Closed-walk bounds for the Γ-matrix Kitaev model on the stacked Cairo pentagonal lattice, K = (1, 1, 1, 1)

Eight-level systems, each with seven anticommuting Hermitian matrices Γ that square to 1, sit on the infinite stacked Cairo pentagonal lattice (identical layers directly above each other). Its 3D cell has six sites (A1, A2, B1 to B4), and B2(0,−1,0) is B2 shifted by (0,−1,0) cells. Each cell's 16 bonds form four symmetry classes:
class 1, K₁ = 1: A1–B1, A1–B2(0,−1,0), A1–B3, A1–B4, A2–B1(1,0,0), A2–B2, A2–B3, A2–B4(1,1,0) (in a layer, making sheets)
class 2, K₂ = 1: B1–B2, B3–B4(1,0,0) (in a layer, making dimers)
class 3, K₃ = 1: A1–A1(0,0,1), A2–A2(0,0,1) (between layers, making chains)
class 4, K₄ = 1: B1–B1(0,0,1), B2–B2(0,0,1), B3–B3(0,0,1), B4–B4(0,0,1) (between layers, making chains)
A site uses a different Γ for each of its bonds in H = Σ K ΓᵢΓⱼ. Bound the ground-state energy per site, e, without assuming a flux sector.

Bounds are rounded outwards (lower ones down, upper ones up), and any percentage after “over” down. Gaps come from the printed bounds.

Kitaev's mapping turns H into free Majorana fermions with conserved bond signs uᵢⱼ = −uⱼᵢ = ±1. For the best signs, e = −⟨|ε|⟩/2, averaged over the eigenvalues ε of Mᵢⱼ = iKuᵢⱼ. Row sums show |ε| ≤ 6. The moments μₙ = ⟨εⁿ⟩ count closed walks, and odd loops cancel against their reverses. Let w₁, w₂ be the mean product of iu around these loops, from −1 (π flux) to 1:
w₁: A1–B1–B1(0,0,1)–A1(0,0,1), eight squares a cell
w₂: B1–B2–B2(0,0,1)–B1(0,0,1), two squares a cell
With ΣK² = 6 at A1 and 5 at B1,
  μ₂ = 16/3
  μ₄ = 52 + (32/3)w₁ + (8/3)w₂
  μ₆ = 1834/3 + 288w₁ + 64w₂ + 68v
where −1 ≤ v ≤ 1 averages the 34 further loops a cell that 6 steps can trace.

Cauchy–Schwarz gives e ≥ −√μ₂/2 ≥ −1.1548. An even polynomial that touches t = |ε| from above at 2 and 3 uses more:
  1116 + 583t² − 32t⁴ + t⁶ − 1500t = (t − 2)²(t − 3)²(31 + 10t + t²) ≥ 0.
Averaging gives 1500⟨|ε|⟩ ≤ 9518/3 − (160/3)w₁ − (64/3)w₂ + 68v, which is at most 9946/3, at w₁ = −1, w₂ = −1 and v = 1. So e ≥ −4973/4500 > −1.1052.

For a trial sector, take u = 1 along each bond as listed, but −1 on A1–B4, B1–B2, B3–B4(1,0,0), A2–A2(0,0,1), A1(0,0,1)–B1(0,0,1), A1(0,0,1)–B2(0,−1,1), A1(0,0,1)–B3(0,0,1) and A2(0,0,1)–A2(0,0,2), repeated by (1,0,0), (0,1,0) and (0,0,2). Then w₁ = −1 and w₂ = −1, and this sector has μ₄ = 116/3 and μ₆ = 982/3. Hölder's inequality gives e ≤ −√(μ₂³/μ₄)/2 ≤ −0.9903, and polynomials under |ε| of degree 8 and 32 give −1.0693 and −1.0937. An uncertified band sum is −1.0939.

Any even polynomial above |ε| on [0, 6] bounds e from below once every loop is given its worst flux. A linear program picks one of each degree, and Sturm's theorem checks it. The last two columns describe the uncertified optimum, and like the gap they use the loop relations.
degree | loop types | e ≥ | with loop relations | relative gap to −1.0937 | touches at t | w₁, w₂
2 | 0 | −1.1548 | −1.1548 | 5.6% | 2.3 | –
4 | 2 | −1.1383 | −1.1383 | 4.1% | 2.2, 6.0 | −1, −1
6 | 8 | −1.1027 | −1.1027 | 0.82% | 1.6, 3.0 | −1, −1
8 | 34 | −1.1027 | −1.1015 | 0.71% | 1.6, 3.0, 6.0 | −1, −1
10 | 226 | −1.1027 | −1.0971 | 0.31% | 1.4, 2.6, 3.4 | −0.99, −0.99
The 5254 loop relations at degree 10 are among the linear inequalities that follow when two loops' signs fix that of a third.

The best lower bound is the table's entry for degree 10 with loop relations, from a separate polynomial that isn't printed. So −1.0971 ≤ e ≤ −1.0937. At degree 10 with the loop relations, w₁ ≥ −0.89 would force e ≥ −1.0935, so over 94% of those squares have π flux; and w₂ ≥ −0.79 would force e ≥ −1.0935, so over 89% of those squares have π flux.